A sum of squares for the cluster model in a field on an infinite comb

Each site has a spin ½ with Pauli matrices X, Y, Z, and a string is a product of these. H is the sum of h over all shifts of the site numbers by multiples of 2. Enclose the ground-state energy per cell, e₀, for
  (a) h = −2Z₁X₃Z₄Z₅ − 2Z₁X₂ − Y₁ − Y₂
  (b) h = −2Z₁X₃Z₄Z₅ − 3Z₁X₂ − 2Y₁ − Y₂
  (c) h = −3Z₁X₃Z₄Z₅ − 2Z₁X₂ − Y₁ − Y₂

Bounds are rounded outwards (lower ones down, upper ones up). Unless stated otherwise, percentages come from the rounded numbers as printed.

(a) Giving each term its own lowest eigenvalue, e₀ ≥ −6. The aim is to write the energy as a constant plus squares A†A, whose means cannot be negative. H is unchanged by shifts. Average the ground state over them, and write ≃ between operators that then have equal means. In A†A, two strings with real coefficients leave a cross term only if they commute, and a relative factor i reverses that. Take
  A₁ = 3Y₁ − 5Y₅ − 4iZ₃Z₅Z₆Z₇
    A₁†A₁ = 50 − 30Y₁Y₅ − 40Z₃X₅Z₆Z₇ ≃ 50 − 30Y₁Y₅ − 40Z₁X₃Z₄Z₅
  A₂ = 10 − 5Z₁X₃Z₄Z₅ − 3Y₁ − 3Y₅ − 4Z₁Y₃Y₄Z₅
    A₂² = 159 − 100Z₁X₃Z₄Z₅ − 60Y₁ − 60Y₅ − 80Z₁Y₃Y₄Z₅ + 40Z₃X₄ + 18Y₁Y₅ ≃ 159 − 100Z₁X₃Z₄Z₅ − 120Y₁ − 80Z₁Y₃Y₄Z₅ + 40Z₁X₂ + 18Y₁Y₅
  A₃ = 7Z₃ − 10X₄ + 3iZ₄ − 3iZ₁X₃Y₄Z₅
    A₃†A₃ = 167 − 140Z₃X₄ + 42Z₁Y₃Y₄Z₅ − 60Y₄ − 60Z₁X₃Z₄Z₅ ≃ 167 − 140Z₁X₂ + 42Z₁Y₃Y₄Z₅ − 60Y₂ − 60Z₁X₃Z₄Z₅
Let W = A₁†A₁ + 2A₂² + 4A₃†A₃, and compare it with the energy term by term:
operator | coefficient in W | in 240h
Z₁X₃Z₄Z₅ | −40 + 2·(−100) + 4·(−60) = −480 | −480
Z₁X₂ | 2·40 + 4·(−140) = −480 | −480
Y₁ | 2·(−120) = −240 | −240
Y₂ | 4·(−60) = −240 | −240
Y₁Y₅ | −30 + 2·18 = 6 | 0
Z₁Y₃Y₄Z₅ | 2·(−80) + 4·42 = 8 | 0
1 | 50 + 2·159 + 4·167 = 1036 | 0
So 240h ≃ W − 1036 − 6Y₁Y₅ − 8Z₁Y₃Y₄Z₅. As ⟨W⟩ ≥ 0 and no string's mean exceeds 1 in size, e₀ ≥ (−1036 − 6 − 8)/240 = −35/8 = −4.375.

For an upper bound, start from the uniform mixture with Z₁X₂ = Z₁X₃Z₄Z₅ = 1, repeated every two sites. With c = cos θ and s = sin θ, U = exp(iθG/2) has U†PU = cP + i·sPG if P anticommutes with G. Apply U, with all its repeats, for
  G = Z₁Z₂, c₁ = 40/41, s₁ = −9/41
Only products of the fixed strings have nonzero means in the starting state, so ⟨Z₁X₃Z₄Z₅⟩ = ⟨Z₁X₂⟩ = c₁ = 40/41, ⟨Y₁⟩ = 0, ⟨Y₂⟩ = −s₁ = 9/41. This gives ⟨h⟩ = −2·(40/41) − 2·(40/41) − 9/41 = −169/41 ≤ −4.1219.

Hence −4.375 ≤ e₀ ≤ −4.1219, a gap of 6.1% of the trial energy's depth below the spectrum's mean (at 0). A ring of 12 sites gives −4.191 (uncertified). Of the unrounded lower bound's slack in that ring, in shares rounded to add up, the squares in turn hold 26%, 40%, 20%, and the leftover terms 14%.

(b) Term by term, e₀ ≥ −8. Average as before. Take
  A₁ = 3 − 6Y₁ − iZ₁Z₂ + 6iX₁X₃Z₄Z₅
    A₁†A₁ = 82 − 36Y₁ − 12X₁Z₂ − 72Z₁X₃Z₄Z₅
  A₂ = 3Z₁ − 3X₂ + iX₁ + iZ₂
    A₂†A₂ = 20 − 18Z₁X₂ − 6Y₁ − 6Y₂ + 2X₁Z₂
Let W = A₁†A₁ + 6A₂†A₂:
operator | in W | in 36h
Z₁X₃Z₄Z₅ | −72 | −72
Z₁X₂ | 6·(−18) = −108 | −108
Y₁ | −36 + 6·(−6) = −72 | −72
Y₂ | 6·(−6) = −36 | −36
X₁Z₂ | −12 + 6·2 = 0 | 0
1 | 82 + 6·20 = 202 | 0
So 36h ≃ W − 202. As ⟨W⟩ ≥ 0, e₀ ≥ −101/18 ≥ −5.6112.

For an upper bound, start from the uniform mixture with Z₁X₂ = Z₁X₃Z₄Z₅ = 1, repeated every two sites. Apply U, with all its repeats, in turn for
  G = X₁X₂, c₁ = 40/41, s₁ = 9/41
  G = Z₁Z₂, c₂ = 40/41, s₂ = −9/41
Then ⟨Z₁X₃Z₄Z₅⟩ = c₁³c₂ = 2560000/2825761, ⟨Z₁X₂⟩ = c₁c₂ = 1600/1681, ⟨Y₁⟩ = s₁c₂ = 360/1681, ⟨Y₂⟩ = −c₁s₂ = 360/1681. This gives ⟨h⟩ = −2·(2560000/2825761) − 3·(1600/1681) − 2·(360/1681) − 360/1681 ≤ −5.3098.

Hence −5.6112 ≤ e₀ ≤ −5.3098, a gap of 5.7% of the trial energy's depth below the spectrum's mean (at 0). A ring of 12 sites gives −5.341. The squares hold 84%, 16%.

(c) Term by term, e₀ ≥ −7. Average as before. Take
  A₁ = 4 − 2Z₁X₃Z₄Z₅ − 2Z₃X₄ − Y₃ − Y₄
    A₁² = 26 − 16Z₁X₃Z₄Z₅ − 16Z₃X₄ − 8Y₃ − 8Y₄ + 8Z₁Y₃Y₄Z₅ + 2Y₃Y₄ ≃ 26 − 16Z₁X₃Z₄Z₅ − 16Z₁X₂ − 8Y₁ − 8Y₂ + 8Z₁Y₃Y₄Z₅ + 2Y₁Y₂
  A₂ = 3Y₃ − iZ₁X₃X₄Z₅ − 3iX₃X₅Z₆Z₇
    A₂†A₂ = 19 − 6Z₁Z₃X₄Z₅ − 18Z₃X₅Z₆Z₇ ≃ 19 − 6Z₁Z₃X₄Z₅ − 18Z₁X₃Z₄Z₅
  A₃ = Y₃ − Y₄ + iZ₁X₃X₄Z₅ + iZ₁Z₃Z₄Z₅
    A₃†A₃ = 4 − 4Y₃Y₄ + 4Z₁Z₃X₄Z₅ − 4Z₁X₃Z₄Z₅ ≃ 4 − 4Y₁Y₂ + 4Z₁Z₃X₄Z₅ − 4Z₁X₃Z₄Z₅
Let W = 6A₁² + 2A₂†A₂ + 3A₃†A₃:
operator | in W | in 48h
Z₁X₃Z₄Z₅ | 6·(−16) + 2·(−18) + 3·(−4) = −144 | −144
Z₁X₂ | 6·(−16) = −96 | −96
Y₁ | 6·(−8) = −48 | −48
Y₂ | 6·(−8) = −48 | −48
Z₁Y₃Y₄Z₅ | 6·8 = 48 | 0
Y₁Y₂ | 6·2 + 3·(−4) = 0 | 0
Z₁Z₃X₄Z₅ | 2·(−6) + 3·4 = 0 | 0
1 | 6·26 + 2·19 + 3·4 = 206 | 0
So 48h ≃ W − 206 − 48Z₁Y₃Y₄Z₅. Thus e₀ ≥ (−206 − 48)/48 = −127/24 ≥ −5.2917.

For an upper bound, start from the uniform mixture with Z₁X₂ = Z₁X₃Z₄Z₅ = 1, repeated every two sites. Apply U, with all its repeats, for
  G = Z₁Z₂, c₁ = 40/41, s₁ = −9/41
Then ⟨Z₁X₃Z₄Z₅⟩ = ⟨Z₁X₂⟩ = c₁ = 40/41, ⟨Y₁⟩ = 0, ⟨Y₂⟩ = −s₁ = 9/41. This gives ⟨h⟩ = −3·(40/41) − 2·(40/41) − 9/41 = −209/41 ≤ −5.0975.

Hence −5.2917 ≤ e₀ ≤ −5.0975, a gap of 3.8% of the trial energy's depth below the spectrum's mean (at 0). A ring of 12 sites gives −5.147. The squares hold 48%, 43%, 2%, and the leftover terms 7%.